Density-matrix bounds for HBAl as the Al–B bond stretches, (5e, 7o)

The model geometry is linear, with these bond lengths in Å: Al–B 2.18; B–H 1.21. From there Al–B is set to r = 1.9, 2.18, 2.6, 3.2, 3.7, 4.4 and 5.4 Å, the pieces moving rigidly. At each point H is the Coulomb Hamiltonian of 5 electrons in the 7 natural orbitals of a ²B₁ CASSCF/cc-pVDZ solution, with 7 inner orbitals (5 a₁, 1 b₁, 1 b₂) kept full. This finite model is defined by its integrals in double precision, and its lower bounds say nothing about the continuum.

Orbitals at 2.18 Å (C2v labels; main atomic weights):
1 (a₁): σ(Al–B); B 2s 35%, Al 3s 25%, B 2p 25%
2 (a₁): σ on Al; Al 3s 63%, Al 3p 29%
3 (b₁): π(Al–B); B 2p 77%, Al 3p 21%
4 (b₂): Al 3pπ
5 (b₁): π*(Al–B); Al 3p 73%, B 2p 18%
6 (b₂): B 2pπ
7 (a₁): σ*(Al–B); Al 3p 51%, B 2s 25%

E(r) is H's lowest doublet eigenvalue, in millihartree (mEh) from −267.063 hartree. The correlation energy will mean its depth below Φ, the high-spin determinant of these orbitals with most weight in that state. How do the lower bounds hold up along this path, and what do they prove about its shape?

Energy bounds are rounded outwards (lower ones down, upper ones up). The gaps and percentages that follow come from the printed numbers, and are rounded up where marked ≤.

⟨H⟩ is linear in the one- and two-electron density matrices (the moments), so its minimum under conditions that every state obeys is a lower bound, here certified in interval arithmetic. The minimizing moments are called the optimum. With annihilators a, occupations n = a†a and their total N, ⟨B†B⟩ ≥ 0 for any linear combination B of monomials aa (D), a†a† (Q) or a†a (G). For aaa (T1) or a†aa (T2), the three-electron terms cancel in ⟨B†B + BB†⟩ ≥ 0. With S_z = S = 1/2, the sum rules are ⟨X(N↑ − 3)⟩ = ⟨X(N↓ − 2)⟩ = ⟨XS₊⟩ = 0 for X = 1 or a†a.

Full CI gives the trial state Ψ (²B₁), which is numerically exact, so the gaps below are the lower bounds' own slack.
r | natural occupations | weight of Φ | correlation energy | E ≤
1.9 Å | 1.95 1.86 1.00 0.09 0.05 0.03 0.01 | 0.90 | 56.0 | −36.547
2.18 Å | 1.95 1.87 1.00 0.07 0.05 0.03 0.02 | 0.91 | 56.3 | −55.860
2.6 Å | 1.94 1.88 0.99 0.06 0.05 0.04 0.03 | 0.90 | 60.0 | −38.508
3.2 Å | 1.92 1.86 0.99 0.07 0.06 0.05 0.05 | 0.88 | 62.9 | −3.108
3.7 Å | 1.91 1.86 1.00 0.07 0.07 0.05 0.04 | 0.89 | 63.1 | 1.052
4.4 Å | 1.91 1.86 1.00 0.07 0.07 0.04 0.04 | 0.88 | 63.6 | 3.024
5.4 Å | 1.91 1.86 1.00 0.07 0.07 0.04 0.04 | 0.88 | 63.9 | 4.226

Lower bounds, with each gap as a share of the correlation energy:
r | DQ | DQG | DQG+T1 | DQG+T1+T2
1.9 Å | −272 (420%) | −44.70 (15%) | −41.41 (8.7%) | −36.708 (0.29%)
2.18 Å | −299 (432%) | −64.50 (15%) | −60.72 (8.6%) | −56.005 (0.26%)
2.6 Å | −328 (482%) | −49.37 (18%) | −44.15 (9.4%) | −38.721 (0.36%)
3.2 Å | −378 (596%) | −11.50 (13%) | −7.33 (6.7%) | −3.278 (0.27%)
3.7 Å | −414 (658%) | −1.51 (4.1%) | 0.137 (1.5%) | 1.031 (0.033%)
4.4 Å | −468 (741%) | 1.997 (1.6%) | 2.806 (0.34%) | 3.019 (0.0079%)
5.4 Å | −536 (845%) | 3.569 (1.0%) | 4.170 (0.088%) | 4.224 (≤ 0.0032%)
mean seconds | 0.2 | 0.3 | 0.7 | 4.1

Next is the DQG optimum, uncertified. An eigenvalue is the least value of a condition's mean square over B with coefficients of norm 1 (– if above −10⁻⁵).
r | DQG gap | largest difference from Ψ's occupations | T1 eigenvalue | T2 eigenvalue | gap closed by T1
1.9 Å | 8.153 | 0.047 | −0.012 | −0.022 | 40%
2.18 Å | 8.64 | 0.035 | −0.014 | −0.026 | 44%
2.6 Å | 10.862 | 0.037 | −0.019 | −0.035 | 48%
3.2 Å | 8.392 | 0.041 | −0.021 | −0.033 | 50%
3.7 Å | 2.562 | 0.022 | −0.013 | −0.024 | 64%
4.4 Å | 1.027 | 0.018 | −0.013 | −0.026 | 79%
5.4 Å | 0.657 | 0.015 | −0.016 | −0.031 | 91%

At 2.18 Å, Ψ has the leading weights |2210000⟩ 0.908, |2012000⟩ 0.029, |2010200⟩ 0.019 (digits are occupations of that point's natural orbitals, in order). The DQG optimum violates T2, for example on orbitals 2 [σ on Al], 3 [π(Al–B)] and 5 [π*(Al–B)]. Take B₁ = a†₅↓a₃↑a₂↑ and B₂ = a†₂↓a₅↑a₃↑ (braces are anticommutators).
rounded mean of | Ψ | DQG
{B₁†, B₁} = n₂↑n₃↑(1−n₅↓) + (1−n₂↑)(1−n₃↑)n₅↓ = n₅↓ + n₂↑n₃↑ − n₂↑n₅↓ − n₃↑n₅↓ | 0.929 | 0.929
{B₂†, B₂} = (1−n₂↓)n₃↑n₅↑ + n₂↓(1−n₃↑)(1−n₅↑) | 0.024 | 0.012
{B₁†, B₂} = [n₃↑ + (1−n₃↑)]a†₂↑a†₂↓a₅↓a₅↑ = a†₂↑a†₂↓a₅↓a₅↑ | −0.134 | −0.139
In the last column the cross term's size exceeds the Cauchy–Schwarz limit √(0.929×0.012) = 0.106. For B = B₁ + 5B₂, ⟨B†B + BB†⟩ = 0.929 + 25×0.012 − 10×0.139 = −0.161, against 0.189 in Ψ. Alone, this 2×2 block gives E ≥ −64.44, closing 0.7% of the gap.

That optimum also violates T1, for example on orbitals 2 [σ on Al], 3 [π(Al–B)] and 5 [π*(Al–B)]. Take B₁ = a₃↑a₂↓a₂↑ and B₂ = a₅↓a₅↑a₃↑.
rounded mean of | Ψ | DQG
{B₁†, B₁} = n₂↑n₂↓n₃↑ + (1−n₂↑)(1−n₂↓)(1−n₃↑) = 1 − n₂↑ − n₂↓ − n₃↑ + n₂↑n₂↓ + n₂↑n₃↑ + n₂↓n₃↑ | 0.924 | 0.912
{B₂†, B₂} = n₃↑n₅↑n₅↓ + (1−n₃↑)(1−n₅↑)(1−n₅↓) | 0.022 | 0.015
{B₁†, B₂} = [n₃↑ + (1−n₃↑)]a†₂↑a†₂↓a₅↓a₅↑ = a†₂↑a†₂↓a₅↓a₅↑ | −0.134 | −0.139
In the last column the cross term's size exceeds the Cauchy–Schwarz limit √(0.912×0.015) = 0.117. For B = B₁ + 5B₂, ⟨B†B + BB†⟩ = 0.912 + 25×0.015 − 10×0.139 = −0.103, against 0.134 in Ψ. Alone, this 2×2 block gives E ≥ −64.47, closing 0.3% of the gap.

At 2.6 Å, where the DQG gap is largest in mEh, Ψ has the leading weights |2210000⟩ 0.899, |2012000⟩ 0.019, |2010200⟩ 0.013. The DQG optimum violates T2, for example on orbitals 3 [π(Al–B)], 4 [Al 3pπ] and 5 [π*(Al–B)]. Take B₁ = a†₅↓a₄↑a₃↑ and B₂ = a†₄↓a₅↑a₃↑.
rounded mean of | Ψ | DQG
{B₁†, B₁} = n₃↑n₄↑(1−n₅↓) + (1−n₃↑)(1−n₄↑)n₅↓ = n₅↓ + n₃↑n₄↑ − n₃↑n₅↓ − n₄↑n₅↓ | 0.032 | 0.037
{B₂†, B₂} = n₃↑(1−n₄↓)n₅↑ + (1−n₃↑)n₄↓(1−n₅↑) | 0.022 | 0.008
{B₁†, B₂} = −[n₃↑ + (1−n₃↑)]a†₄↑a†₄↓a₅↓a₅↑ = −a†₄↑a†₄↓a₅↓a₅↑ | −0.021 | −0.025
In the last column the cross term's size exceeds the Cauchy–Schwarz limit √(0.037×0.008) = 0.017. For B = B₁ + 2B₂, ⟨B†B + BB†⟩ = 0.037 + 4×0.008 − 4×0.025 = −0.031, against 0.036 in Ψ. Alone, this 2×2 block gives E ≥ −49.29, closing 0.7% of the gap.

That optimum also violates T1, for example on orbitals 1 [σ(Al–B)], 2 [σ*(Al–B)], 3 [π(Al–B)], 4 [Al 3pπ] and 5 [π*(Al–B)]. Take B₁ = a₄↑a₃↑a₁↓, B₂ = a₅↑a₄↑a₂↓ and B₃ = a₅↑a₄↑a₁↓.
rounded mean of | Ψ | DQG
{B₁†, B₁} = n₁↓n₃↑n₄↑ + (1−n₁↓)(1−n₃↑)(1−n₄↑) = 1 − n₁↓ − n₃↑ − n₄↑ + n₁↓n₃↑ + n₁↓n₄↑ + n₃↑n₄↑ | 0.0303 | 0.0366
{B₂†, B₂} = n₂↓n₄↑n₅↑ + (1−n₂↓)(1−n₄↑)(1−n₅↑) | 0.0147 | 0.0279
{B₃†, B₃} = n₁↓n₄↑n₅↑ + (1−n₁↓)(1−n₄↑)(1−n₅↑) | 0.0183 | 0.0155
{B₁†, B₂} = −[n₄↑ + (1−n₄↑)]a†₁↓a†₃↑a₅↑a₂↓ = −a†₁↓a†₃↑a₅↑a₂↓ | 0.0030 | 0.0219
{B₁†, B₃} = −[n₁↓n₄↑ − (1−n₁↓)(1−n₄↑)]a†₃↑a₅↑ = (1 − n₁↓ − n₄↑)a†₃↑a₅↑ | 0.0013 | −0.0027
{B₂†, B₃} = [n₄↑n₅↑ − (1−n₄↑)(1−n₅↑)]a†₂↓a₁↓ = −(1 − n₄↑ − n₅↑)a†₂↓a₁↓ | 0.0134 | 0.0196
For B = B₁ − 2B₂ + 2B₃, the last column gives ⟨B†B + BB†⟩ = 0.0366 + 4×0.0279 + 4×0.0155 − 4×0.0219 − 4×0.0027 − 8×0.0196 = −0.0450, against 0.0483 in Ψ. Alone, this 3×3 block gives E ≥ −49.33, closing 0.4% of the gap.

At 5.4 Å, Ψ has the leading weights |2210000⟩ 0.884, |2012000⟩ 0.035, |2010200⟩ 0.034. The DQG optimum violates T1, for example on orbitals 1 [Al 3sσ], 2 [σ on B], 3 [Al 3pπ] and 4, 5 [B 2pπ]. Take B₁ = a₄↑a₃↑a₁↑ and B₂ = a₅↑a₄↑a₂↑.
rounded mean of | Ψ | DQG
{B₁†, B₁} = n₁↑n₃↑n₄↑ + (1−n₁↑)(1−n₃↑)(1−n₄↑) = 1 − n₁↑ − n₃↑ − n₄↑ + n₁↑n₃↑ + n₁↑n₄↑ + n₃↑n₄↑ | 0.035 | 0.019
{B₂†, B₂} = n₂↑n₄↑n₅↑ + (1−n₂↑)(1−n₄↑)(1−n₅↑) | 0.000 | −0.002
{B₁†, B₂} = −[n₄↑ + (1−n₄↑)]a†₁↑a†₃↑a₅↑a₂↑ = −a†₁↑a†₃↑a₅↑a₂↑ | 0.000 | −0.015
The last column's −0.002 for B₂ is already impossible, and the cross term makes it worse. For B = B₁ + B₂, ⟨B†B + BB†⟩ = 0.019 − 0.002 − 2×0.015 = −0.013, against 0.035 in Ψ. Alone, this 2×2 block, the better of two tried, gives E ≥ 3.612, closing 6.5% of the gap.

One point's lower bound and another's upper bound enclose E(5.4 Å) − E(2.18 Å), which the trial energies put at 60.086.
conditions | at least | at most | width over that
DQG | 3.569 − (−55.860) = 59.429 | 4.226 − (−64.50) = 68.726 | 15%
DQG+T1 | 4.170 − (−55.860) = 60.03 | 4.226 − (−60.72) = 64.946 | 8.2%
DQG+T1+T2 | 4.224 − (−55.860) = 60.084 | 4.226 − (−56.005) = 60.231 | 0.24%
DQG proves that 2.18 Å is the lowest of these points in this orbital space, whereas DQ cannot rule out 1.9 Å, 2.6 Å, 3.2 Å, 3.7 Å, 4.4 Å or 5.4 Å.